A wire network of eight cells at flux 1/8 per square

1 2 3 4 ·
1 5 6 7 8

Equal digits mark the unit squares of one cell, and thin wires follow the cells' outlines. With f = 1/8 flux quanta per square, bound the lowest eigenvalue λ of (−i d/ds − a)², where a is the vector potential along a wire and junctions are Kirchhoff. In a superconductor, λ sets the Little–Parks shift of Tc.

Bounds are rounded outwards (lower ones down, upper ones up). Percentages come from the printed bounds.

From the picture's lower left corner, the junctions are at A(1, 2), B(2, 2), C(3, 2), D(1, 1), E(2, 1), F(3, 1), G(4, 1), H(1, 0), I(2, 0), J(3, 0), K(4, 0). A ring of length P whose flux is δ from an integer costs at least (2πδ/P)². Share out each wire's kinetic energy among rings:

cells enclosed | wires | P | flux | level | share | share×level ≥
1 | AD AH DH | 6 | 1/4 | π²/144 | 1/2 | 0.0342
4 | CF CG FG | 4 | 1/8 | π²/256 | 1/2 | 0.0192
8 | GK GK′ | 4 | 1/8 | π²/256 | 1/2 | 0.0192
5, 6 | DE DH EF FJ HI IJ | 6 | 1/4 | π²/144 | 1/2 | 0.0342
1, 2, 5 | AB AH BE EI HI | 8 | 1/2 | π²/64 | 1/2 | 0.0771
2, 3, 4, 7 | AB AD BC CG DE EF FJ GK JK | 10 | 1/2 | π²/100 | 1/2 | 0.0493
3, 6, 7, 8 | BC BE CF EI FG GK′ IJ JK | 10 | 1/2 | π²/100 | 1/2 | 0.0493

No wire's shares may exceed 1 in all, and each wire collects share×level from every ring through it. The phase θ is for later.

wire | cells beside it | ℓ | θ = 2πf∫x dy | share used | cost per probability
AB | 2 | 1 | 0 | 1 | 0.0771 + 0.0493 = 0.1264
AD | 1, 2 | 1 | −π/4 | 1 | 0.0342 + 0.0493 = 0.0835
AH | 1 | 4 | 0 | 1 | 0.0342 + 0.0771 = 0.1113
BC | 3 | 1 | 0 | 1 | 0.0493 + 0.0493 = 0.0986
BE | 2, 3 | 1 | −π/2 | 1 | 0.0771 + 0.0493 = 0.1264
CF | 3, 4 | 1 | −3π/4 | 1 | 0.0192 + 0.0493 = 0.0685
CG | 4 | 2 | −π | 1 | 0.0192 + 0.0493 = 0.0685
DE | 2, 5 | 1 | 0 | 1 | 0.0342 + 0.0493 = 0.0835
DH | 1, 5 | 1 | −π/4 | 1 | 0.0342 + 0.0342 = 0.0684
EF | 3, 6 | 1 | 0 | 1 | 0.0342 + 0.0493 = 0.0835
EI | 5, 6 | 1 | −π/2 | 1 | 0.0771 + 0.0493 = 0.1264
FG | 4, 7 | 1 | 0 | 1 | 0.0192 + 0.0493 = 0.0685
FJ | 6, 7 | 1 | −3π/4 | 1 | 0.0342 + 0.0493 = 0.0835
GK | 7, 8 | 1 | −π | 1 | 0.0192 + 0.0493 = 0.0685
GK′ | 8 | 3 | −5π/4 | 1 | 0.0192 + 0.0493 = 0.0685
HI | 5 | 1 | 0 | 1 | 0.0342 + 0.0771 = 0.1113
IJ | 6 | 1 | 0 | 1 | 0.0342 + 0.0493 = 0.0835
JK | 7 | 1 | 0 | 1 | 0.0493 + 0.0493 = 0.0986

The cheapest wire bounds the whole, so λ ≥ 0.0684, set by DH. From above, London's trial state has constant modulus. If its phase winds (0, 0, 0, 0, 0, 0, 0, 0) times around the cells, its loop currents 2πj obey Kirchhoff's equations, with lengths as resistances and winding − flux as the source:

6j₁ − j₂ − j₅ = −1/4
−j₁ + 4j₂ − j₃ − j₅ = −1/8
−j₂ + 4j₃ − j₄ − j₆ = −1/8
−j₃ + 4j₄ − j₇ = −1/8
−j₁ − j₂ + 4j₅ − j₆ = −1/8
−j₃ − j₅ + 4j₆ − j₇ = −1/8
−j₄ − j₆ + 4j₇ − j₈ = −1/8
−j₇ + 4j₈ = −1/8

Thus j ≈ (−0.0755, −0.1012, −0.1028, −0.0797, −0.1017, −0.1051, −0.0909, −0.0540), and Σj×(right side) ≈ 0.09830. Times 4π², over the total length 24, this gives λ ≤ 0.1617. The windings (1, 0, 0, 0, 0, 0, 0, 0) give the next-lowest value, 0.2275.

Solving on each wire gives an exact count. The levels below k² number Σ⌊kℓ/π⌋ plus the negative pivots of the Hermitian matrix with diagonal Σ cot kℓ and off-diagonals −Σexp(iθ)/sin kℓ.

Here every kℓ is below π, so only the pivots count.

k | pivots, A to K | count
0.3829 | 5.00, 6.02, 4.81, 5.59, 6.51, 6.80, 4.32, 2.86, 3.07, 3.34, 0.0017 | 0
0.383 | 5.00, 6.01, 4.81, 5.59, 6.51, 6.80, 4.32, 2.86, 3.07, 3.33, −0.0011 | 1

The count gives 0.146612 ≤ λ ≤ 0.146689. The rings reach 47% of that upper bound, and London's exceeds it by 10%.

The three methods at this and other fields:

flux f | rings' bound, best shares | λ | London's bound | windings
1/20 | 0.0135 | 0.0256 to 0.0257 | 0.0259 | (0, 0, 0, 0, 0, 0, 0, 0)
1/10 | 0.0529 | 0.0986 to 0.0987 | 0.104 | (0, 0, 0, 0, 0, 0, 0, 0)
1/8 | 0.0723 | 0.146612 to 0.146689 | 0.162 | (0, 0, 0, 0, 0, 0, 0, 0)
1/5 | 0.111 | 0.264 to 0.265 | 0.331 | (1, 0, 0, 0, 0, 0, 0, 0)
3/10 | 0.135 | 0.273 to 0.274 | 0.452 | (1, 0, 0, 0, 0, 1, 0, 0)
2/5 | 0.0854 | 0.239 to 0.240 | 0.503 | (1, 0, 1, 0, 0, 0, 1, 0)
1/2 | 0.154 | 0.207 to 0.208 | 0.470 | (1, 0, 1, 0, 1, 0, 1, 0)